Barta's bound for the XY model on a polyhedron of 12 triangles and 4 quadrilaterals

For 12 spins 1/2, H = Σ (−SᵢˣSⱼˣ − SᵢʸSⱼʸ) over 26 bonds: the path 1–2–…–12, 1–5, 1–8, 1–9, 2–4, 2–5, 3–9, 3–10, 4–6, 4–12, 5–7, 6–12, 7–11, 8–11, 9–11, 10–12. Bound the lowest energy E with total Sᶻ = 0, and the step from E to the lowest energy with Sᶻ = 1.

Bounds are rounded outwards (lower ones down, upper ones up) unless marked “about”, and the stars' minima are rounded down. Errors and the step's range come from the printed bounds.

Every exchange element is −1/2, though the graph has odd loops, so E ≥ min Hψ/ψ for any ψ > 0 on the 924 configurations with 6 spins down. If a counts antiparallel bonds, ψ = 1 has Hψ/ψ = −0.5a. As a is at most 18 and averages 26×2×6×6/(12×11) = 156/11, −9 ≤ E ≤ −7.090.

Take ψ = tᵃ with t = 1.11. Exchanging an antiparallel bond's spins adds −½t^(the change in a) to the diagonal energy. The worst configuration at each a:
a | configurations | down spins of the worst | Hψ/ψ
18 | 40 | {2,4,6,8,9,10} | −½(4 + 6t⁻¹ + 4t⁻² + 2t⁻³ + 2t⁻⁴) ≥ −7.716
17 | 104 | {4,5,6,8,9,10} | −½(2t + 3 + 8t⁻¹ + 4t⁻²) ≥ −7.837
16 | 136 | {3,4,5,7,8,10} | −½(4t + 4 + 8t⁻¹) ≥ −7.824
15 | 128 | {3,4,5,6,8,9} | −½(t³ + 3t² + 3t + 2 + 4t⁻¹ + 2t⁻²) ≥ −7.811
14 | 176 | {3,4,6,7,8,9} | −½(4t² + 8t + 2) ≥ −7.905
13 | 176 | {2,3,4,6,7,8} | −½(t⁴ + 3t³ + 2t² + 2t + 2 + 3t⁻¹) ≥ −7.504
12 | 64 | {2,3,4,5,7,8} | −½(t⁵ + t⁴ + 2t³ + t² + 5t + 1 + t⁻²) ≥ −7.267
11 | 32 | {1,2,3,5,7,8} | −½(5t³ + 3t² + t + 2t⁻¹) ≥ −6.724
10 | 48 | {1,2,3,4,8,9} | −½(3t⁴ + 6t³ + 1) ≥ −6.880
9 | 8 | {1,2,5,6,7,8} | −½(2t⁵ + 3t⁴ + 2t³ + 2t) ≥ −6.440
8 | 12 | {2…7} | −½(4t⁵ + 4t⁴) ≥ −6.407
So E ≥ −7.905. Raising t worsens the row a = 14, and lowering it a = 17. Numerically, those values of a hold 16% and 20% of the true state's weight.

For comparison, a star of d bonds with Sᶻ = m has its lowest level at −Δ/4 − ½√((d+1)²/4 + (Δ² − 1)m²) if |m| ≤ (d − 1)/2, where Δ = 0 is the zz coupling. Its polarized states, at Δd/4, lie higher. H is half the sum of the stars of 4 and 5 bonds around every site, with the minima −½√(2.5² − 1×0.5²) and −6/4, so E ≥ ½(−8×1.225 − 4×1.5) = −7.9.

The eigenvector certifies −7.40204 ≤ E ≤ −7.40203. Barta's and Rayleigh's bounds, each optimized, with parameters counted after symmetry and errors relative to that upper end:
  tᵃ (1 parameter): −7.863 (6.2%) and −7.385 (0.23%)
  a factor per bond (4 parameters): −7.852 (6.1%) and −7.388 (0.19%)
  + pairs at distance 2 (10 parameters): −7.461 (0.80%) and −7.40167 (0.0049%)
  + all pairs (10 parameters): −7.461 (0.80%) and −7.40167 (0.0049%)
Rayleigh's best t is about 1.140, and at its unrounded value Barta's bound is about −8.2.

With 5 spins down, such functions give [−7.267, −7.18991]. So by them alone the step lies between −7.267 + 7.40167 = 0.13467 and −7.18991 + 7.461 = 0.27109. That sector's eigenvector certifies [−7.19057, −7.19056], and the two eigenvectors narrow the difference to [0.21146, 0.21148].